Cutting planes from counting electrons and coupling spins: 6 electrons in 6 orbitals of the triplet C[C]S

The triplet C₂H₄S (SMILES C[C]S, with its heavy atoms numbered from the left). Bond lengths in Å: C2–S 1.67; C1–H4 1.10. We keep 6 electrons in 6 localized ROHF/6-31G orbitals of the triplet, and freeze the other 26. Filled in the mean field: 1 = σ(C2–S), 2 = σ(C1–H4). Half filled: 3 = sp(C2), 4 = p(C2). Empty: 5 = σ*(C2–S), 6 = σ*(C1–H4).

H = Σ h_pq E_pq + ½ Σ (pq|rs)(E_pq E_rs − δ_qr E_ps), where E_pq = a_p†a_q + b_p†b_q, and a and b annihilate up and down electrons. Our bounds are for this finite model, defined by these rounded integrals, with h_pq = h_qp, (pq|rs) = (qp|rs) = (rs|pq) and all others zero. Repulsion integrals under 8 were replaced by their mean field. All energies are in millihartree.
h11 = −2788, h22 = −2315, h33 = −2218, h44 = −2234, h55 = −1825, h66 = −1431, h12 = −1, h13 = −71, h14 = 12, h15 = −331, h23 = 45, h24 = −88, h26 = −98, h35 = 56, h36 = −2, h45 = 18, h46 = 49, h56 = −28
(11|11) = 637, (11|22) = 225, (11|33) = 439, (11|44) = 457, (11|55) = 548, (11|66) = 224, (22|22) = 665, (22|33) = 254, (22|44) = 276, (22|55) = 225, (22|66) = 621, (33|33) = 564, (33|44) = 478, (33|55) = 426, (33|66) = 254, (44|44) = 534, (44|55) = 439, (44|66) = 274, (55|55) = 524, (55|66) = 224, (66|66) = 627
(13|13) = 36, (14|14) = 42, (15|15) = 123, (24|24) = 16, (26|26) = 153, (34|34) = 40, (35|35) = 33, (45|45) = 25, (46|46) = 12
(11|13) = −9, (11|15) = 62, (11|23) = −12, (11|24) = 32, (11|26) = 18, (11|35) = 22, (11|36) = 10, (11|45) = −9, (11|46) = −33, (22|15) = 35, (22|23) = 14, (22|24) = −52, (22|35) = −22, (22|36) = −15, (22|46) = 32, (33|13) = 53, (33|15) = 99, (33|23) = −20, (33|24) = 34, (33|26) = 31, (33|35) = −23, (33|36) = 16, (33|46) = −33, (44|13) = 28, (44|14) = −12, (44|15) = 115, (44|23) = −15, (44|24) = 40, (44|26) = 26, (44|35) = −22, (44|36) = 12, (44|45) = −9, (44|46) = −35, (55|13) = −10, (55|15) = 61, (55|23) = −12, (55|24) = 31, (55|26) = 21, (55|36) = 10, (55|46) = −31, (66|15) = 35, (66|23) = 14, (66|24) = −48, (66|35) = −22, (66|36) = −13, (66|46) = 33
(13|15) = 26, (14|34) = 22, (14|45) = 28, (15|24) = 12, (15|26) = 8, (15|35) = −25, (15|46) = −12, (24|26) = 17, (24|46) = −11, (26|36) = 9, (26|46) = −25, (34|45) = 8

How far can a lower bound on the energy E of the lowest triplet be raised by linear inequalities that can be derived by hand, with no new matrix conditions? The variational 2-RDM (two-electron reduced density matrix) lower bound, or bootstrap, is a semidefinite program. Its unknowns are the one- and two-body moments (expectation values), and it minimizes ⟨H⟩ under conditions that the true state meets. The moments that it finds, the minimizer, need not be those of any state. They can be taken real, and averaged over spin rotations. For an open shell, averaging over rotations makes the program smaller but the bound weaker. We start with the sum rules ⟨N⟩ = 6, ⟨E_pq N⟩ = 6⟨E_pq⟩ and ⟨S²⟩ = 2, and with ⟨O†O⟩ ≥ 0 for every O that removes two electrons (the P condition), adds two (Q) or moves one (G). At each step we try several further conditions, and keep the cheapest that gains at least three quarters as much as the best.

For orbital 1, say, α1 = a1†a1, β1 = b1†b1, α1′ = 1 − α1, n1 = E11, m1 = 2 − n1, q1 = n1 − 1, S1 is its spin, and z1, s1 and d1 project on zero, single and double occupation. A configuration lists the number of electrons in each orbital. The upper bound comes from a truncated configuration-interaction (CI) trial state, here CISD (up to two electrons moved from 221100), at −9286.320. Its main configurations, with their weights rounded down, are 221100 98.3%, 201102 0.77%, 021120 0.48%, 121110 0.20%, 120120 0.04%, 022110 0.03%. We build several such states with the help of full CI, which is affordable here, and pick one with a small error. Full CI also guides the search, by showing how much is left to gain. Numbers are computed in floating point unless they are called proved. Proved bounds are rounded outwards. Unproved energies and gains can be off by 1 in their last digit, as we round them so that they add up. Working uses the printed numbers, an expectation value given without working uses the unrounded moments, and a 0 may be a small number rounded.

Step 1. P, Q and G give −9289.453, which leaves a gap of 3.133. We show a few of the moments, rounded, in units of 10⁻⁴. We mostly pick ones that differ a lot from the trial state's, or that a test below depends on.
moment | meaning | trial state | minimizer
d5 | σ*(C2–S) doubly occupied | 54 | 82
z2 | σ(C1–H4) empty | 79 | 88
S2·S4 | spin correlation of σ(C1–H4) and p(C2) | −2 | −36
S3·S5 | spin correlation of sp(C2) and σ*(C2–S) | 3 | 26
S3·S6 | spin correlation of sp(C2) and σ*(C1–H4) | 1 | 24
E51 | an electron from σ(C2–S) to σ*(C2–S) | −18 | −25
E51² | a pair from σ(C2–S) to σ*(C2–S) | −1385 | −1508
Against the trial state, the minimizer changes the terms of H that move no electrons by +4.38. Among the others, it saves most on moving an electron from σ(C2–S) to σ*(C2–S) (−1.99), then a pair from σ(C2–S) to σ*(C2–S) (−1.52), then a pair from σ(C1–H4) to σ*(C1–H4) (−0.92).

To find the numbered tests, we scan thousands of simple inequalities at the minimizer, and pick a few that it breaks, favouring short ones with a large estimated gain.

(1) The spin of sp(C2) can couple to σ*(C2–S) only while that holds one electron, and S3·S5 is −¾ in a singlet and ¼ in a triplet. So S3·S5 ≤ ¼ s5.
⟨¼ s5 − S3·S5⟩ = ¼(5) − 26 = −24.75, which is impossible. The trial state gives 4.1.

(2) While sp(C2) holds one electron, the other orbitals have spin ½ or 3/2, to make 1 in all. Then S3·S = ½(S² + S3² − (S − S3)²) is 1 or −½. So S3·S ≤ s3.
⟨S3·S⟩ = ⟨¾ s3 + S1·S3 + S2·S3 + S3·S4 + S3·S5 + S3·S6⟩ = ¾(9980) + 18 + 20 + 2494 + 26 + 24 = 10067
⟨s3 − S3·S⟩ = 9980 − 10067 = −87, which is impossible. The trial state gives 0.1.

(3) The spin of σ(C1–H4) can't pair fully with σ(C2–S) and p(C2) at once. They have spin j ≤ 1, and its product with a spin ½ is at least −(j + 1)/2. So S2·(S1 + S4) ≥ −s2.
⟨s2 + S1·S2 + S2·S4⟩ = 3 + 1 + (−36) = −32, which is impossible. The trial state gives 7.3. Mixing in 32/39.3 ≈ 81% of the trial state would repair it, so alone it can close at most that much of the gap.

A condition's cost is its number of Lagrange multipliers: one for an equation or inequality, and r(r + 1)/2 for each spin block with r rows, which makes 2034 for P, Q and G. Its gain is the rise in the bound when we add it and solve again.
condition | cost | gain
(1) alone | 1 | 0.099
(2) alone | 1 | 0.124
(3) alone | 1 | 0.030
(2) for every choice of orbitals | 6 | 0.199
(1) for every choice of orbitals | 30 | 0.229
(3) for every choice of orbitals | 60 | 0.060
We keep (2) for every choice of orbitals, and the gap falls to 2.934.

Step 2.
moment | meaning | trial state | minimizer
d5 | σ*(C2–S) doubly occupied | 54 | 80
m1m2 | holes in σ(C2–S) times holes in σ(C1–H4) | 1 | 49
m1n5 | holes in σ(C2–S) times electrons in σ*(C2–S) | 235 | 316
E51 | an electron from σ(C2–S) to σ*(C2–S) | −18 | −42
E41² | a pair from σ(C2–S) to p(C2) | 0 | −19

(4) An orbital that is empty or doubly occupied acts as a spin ½ (Anderson's pseudospin), which adding a pair flips. W = ¼[(n1 − 1)(n4 − 1) − (E14² + E41²)] is a product of the pseudospins of σ(C2–S) and p(C2). It is ¼ or −¾ if neither is singly occupied, and otherwise 0. So W ≤ ¼(1 − s4).
⟨¼(1 − s4) − W⟩ = ⟨¼ − ¼ q4 − ¼ s4 + ¼ m1q4 + ½ E41²⟩ = 2500 − ¼(−6) − ¼(9989) + ¼(−1) + ½(−19) = −5.5, which is impossible. The trial state gives 2.3. So alone it can close at most 5.5/7.8 ≈ 71% of the gap.

(5) X = β3 + α5 − α1′ takes integer values, so X(X − 1) ≥ 0.
⟨½X(X − 1)⟩ = ⟨α1′ − α1′β3 − α1′α5 + β3α5⟩ = 80 − 43 − 79 + 36 = −6, which is impossible. The trial state gives 4.9. So alone it can close at most 6/10.9 ≈ 55% of the gap.

(6) W = 2 S4·S5 − 3 S3·S5 vanishes unless σ*(C2–S) has an unpaired electron. If only orbital 4 has one too, W ≥ −3/2, and if only 3 has, W ≥ −¾. If both have, W is −¼ in the quartet and ¼ ± ½√19 in the doublets. So, rounding down, W ≥ −2 s5.
⟨2 s5 + 2 S4·S5 − 3 S3·S5⟩ = 2(7) + 2(−9) − 3(12) = −40, which is impossible. The trial state gives 27.4. So alone it can close at most 40/67.4 ≈ 59% of the gap.

condition | cost | gain
(4) alone | 1 | 0.025
(5) alone | 1 | 0.071
(6) alone | 1 | 0.034
(1) alone | 1 | 0.053
(4), (5) and (6) | 3 | 0.092
(4) for every choice of orbitals | 30 | 0.066
(1) for every choice of orbitals | 30 | 0.066
(5) for every choice of orbitals | 60 | 0.072
(6) for every choice of orbitals | 120 | 0.044
We keep (5) alone, and the gap falls to 2.863.

Step 3.
moment | meaning | trial state | minimizer
n5 | electrons in σ*(C2–S) | 135 | 168
m1n5 | holes in σ(C2–S) times electrons in σ*(C2–S) | 235 | 316
q3n5 | excess electrons in sp(C2) times electrons in σ*(C2–S) | −7 | −4
E51 | an electron from σ(C2–S) to σ*(C2–S) | −18 | −38
E53² | a pair from sp(C2) to σ*(C2–S) | −3 | −15

(7) W = ¼[(n3 − 1)(n5 − 1) − (E35² + E53²)] is a product of the pseudospins of sp(C2) and σ*(C2–S). It is ¼ or −¾ if neither is singly occupied, and otherwise 0. So W ≤ ¼(1 − s3).
⟨¼(1 − s3) − W⟩ = ⟨¼ + ¼ q3 − ¼ s3 − ¼ q3n5 + ½ E53²⟩ = 2500 + ¼(−4) − ¼(9986) − ¼(−4) + ½(−15) = −4, which is impossible. The trial state gives 2.5. So alone it can close at most 4/6.5 ≈ 62% of the gap.

condition | cost | gain
(7) alone | 1 | 0.011
(7) for every choice of orbitals | 30 | 0.052
(1) for every choice of orbitals | 30 | 0.008
(4) for every choice of orbitals | 30 | 0.052
We keep (7) for every choice of orbitals, and the gap falls to 2.811.

One more scan finds no promising inequality that differs much from the earlier tests, so we stop.

Erdahl's T1 condition is ⟨O†O + OO†⟩ ≥ 0 for any sum O of products of three annihilators. The three-body terms cancel. T2 is like T1, but for products of a creator followed by two annihilators. T2′ extends T2 by letting each of its two squares add its own single annihilators, on any of the same orbitals, to O.
These three additions cost 37, and close 10% of the gap. Leaving out each addition in turn would lose 0.144, 0.057 and 0.052. For comparison, P, Q and G would leave 0.653 with all of T1 at a cost of 2695, or 0.245 with all of T2′ at a cost of 30201. On top of all of T2′, our inequalities would add next to nothing.

For the member of the multiplet with Sz = S, which S₊ annihilates, instead of the average over rotations, P, Q and G alone would cost 5772 and leave an energy gap of 0.413.

For the conditions that we kept, the Lagrange multipliers write H as a constant plus terms with nonnegative expectation values (a sum-of-squares certificate, too long to print). Rounding them and the trial state, checking in exact arithmetic and rounding the result outwards proves −9289.132 ≤ E ≤ −9286.319.
Evaluating the certificate in the trial state shows where the remaining gap is, rounded so as to add up: 0.280 in P, 0.595 in Q, 1.754 in G, 0.038 in (2) for every choice of orbitals, 0.097 in (5) and 0.047 in (7) for every choice of orbitals. Full CI gives −9286.539, so 0.219 of the gap is the trial state's own error.